Conserved strings in a compass model in a field on an open chain of three sites

Each site has a spin ½ with Pauli matrices X, Y, Z, and a string is a product of these. Find the lowest eigenvalue E₀, and the next, of
  (a) H = −2X₁X₂ − 2Z₂Z₃ − Z₁ − Z₂ − Z₃
  (b) H = −3X₁X₂ − 3Z₂Z₃ − Z₁ − Z₂ − Z₃
  (c) H = Z₁Z₂ + X₂X₃ − X₁ − X₂ − X₃
  (d) H = 2Z₁Z₂ + 2X₂X₃ − Z₁ − Z₂ − Z₃

Lower bounds are rounded down. Percentages come from the rounded numbers as printed.

(a) A sum Σ aP of mutually anticommuting strings squares to Σ a², so it is at least −√(Σ a²). Splitting the terms into such groups,
  −2X₁X₂ − 2Z₂Z₃ ≥ −√(4 + 4) = −2√2
  −Z₁ − Z₂ − Z₃ ≥ −3 (term by term)
and E₀ ≥ −3 − 2√2 ≥ −5.8285.

The independent strings q₁ = Z₃ and q₂ = Z₁Z₂ commute with each other and with every term, so each can be set to ±1. Since Z₂Z₃ = q₁q₂·Z₁, Z₂ = q₂·Z₁, Z₃ = q₁,
  H = −q₁ − 2X₁X₂ + (−2q₁q₂ − 1 − q₂)Z₁.
Here X₁X₂ and Z₁ anticommute. In a sector their sum is traceless, and gives a square root with either sign.

Each row is a sector. Its lowest level is the constant, if any, minus the length of each vector of coefficients.
q₁ q₂ | constant | coefficients of X₁X₂, Z₁ | lowest level
+ + | −1 | (−2, −4) | −1 − 2√5 ≈ −5.472
+ − | −1 | (−2, 2) | −1 − 2√2 ≈ −3.828
− + | 1 | (−2, 0) | −1
− − | 1 | (−2, −2) | 1 − 2√2 ≈ −1.828

Each choice of the q's and of the roots' signs holds one state. So E₀ = −1 − 2√5 ≈ −5.4721, with one state. The next level is −1 − 2√2, and the gap is −2√2 + 2√5 ≈ 1.6437. The first bound was 6.5% too low.

(b) Grouping the terms,
  −3X₁X₂ − 3Z₂Z₃ ≥ −√(9 + 9) = −3√2
  −Z₁ − Z₂ − Z₃ ≥ −3 (term by term)
and E₀ ≥ −3 − 3√2 ≥ −7.2427.

As before,
  H = −q₁ − 3X₁X₂ + (−3q₁q₂ − 1 − q₂)Z₁.

q₁ q₂ | constant | coefficients of X₁X₂, Z₁ | lowest level
+ + | −1 | (−3, −5) | −1 − √34 ≈ −6.831
+ − | −1 | (−3, 3) | −1 − 3√2 ≈ −5.243
− + | 1 | (−3, 1) | 1 − √10 ≈ −2.162
− − | 1 | (−3, −3) | 1 − 3√2 ≈ −3.243

Each choice of the q's and of the roots' signs holds one state. So E₀ = −1 − √34 ≈ −6.8310, with one state. The next level is −1 − 3√2, and the gap is −3√2 + √34 ≈ 1.5883. The first bound was 6.0% too low.

(c) Grouping the terms,
  Z₁Z₂ + X₂X₃ ≥ −√(1 + 1) = −√2
  −X₁ − X₂ − X₃ ≥ −3 (term by term)
and E₀ ≥ −3 − √2 ≥ −4.4143.

The independent strings q₁ = X₃ and q₂ = X₁X₂ commute with each other and with every term, so each can be set to ±1. Since X₂X₃ = q₁q₂·X₁, X₂ = q₂·X₁, X₃ = q₁,
  H = −q₁ + Z₁Z₂ + (q₁q₂ − 1 − q₂)X₁.
Here Z₁Z₂ and X₁ anticommute. In a sector their sum is traceless, and gives a square root with either sign.

q₁ q₂ | constant | coefficients of Z₁Z₂, X₁ | lowest level
+ + | −1 | (1, −1) | −1 − √2 ≈ −2.414
+ − | −1 | (1, −1) | −1 − √2 ≈ −2.414
− + | 1 | (1, −3) | 1 − √10 ≈ −2.162
− − | 1 | (1, 1) | 1 − √2 ≈ −0.414

Each choice of the q's and of the roots' signs holds one state. So E₀ = −1 − √2 ≈ −2.4142, with two states. The next level is 1 − √10, and the gap is 2 + √2 − √10 ≈ 0.2519. The first bound was 83% too low.

(d) Grouping the terms,
  2Z₁Z₂ + 2X₂X₃ ≥ −√(4 + 4) = −2√2
  −Z₁ − Z₂ − Z₃ ≥ −3 (term by term)
and E₀ ≥ −3 − 2√2 ≥ −5.8285.

The independent strings q₁ = Z₁ and q₂ = Z₂Z₃ commute with each other and with every term, so each can be set to ±1. Since Z₁Z₂ = q₁·Z₂, Z₃ = q₂·Z₂, Z₁ = q₁,
  H = −q₁ + 2X₂X₃ + (2q₁ − 1 − q₂)Z₂.
Here X₂X₃ and Z₂ anticommute. In a sector their sum is traceless, and gives a square root with either sign.

q₁ q₂ | constant | coefficients of X₂X₃, Z₂ | lowest level
+ + | −1 | (2, 0) | −3
+ − | −1 | (2, 2) | −1 − 2√2 ≈ −3.828
− + | 1 | (2, −4) | 1 − 2√5 ≈ −3.472
− − | 1 | (2, −2) | 1 − 2√2 ≈ −1.828

Each choice of the q's and of the roots' signs holds one state. So E₀ = −1 − 2√2 ≈ −3.8284, with one state. The next level is 1 − 2√5, and the gap is 2 + 2√2 − 2√5 ≈ 0.3563. The first bound was 52% too low.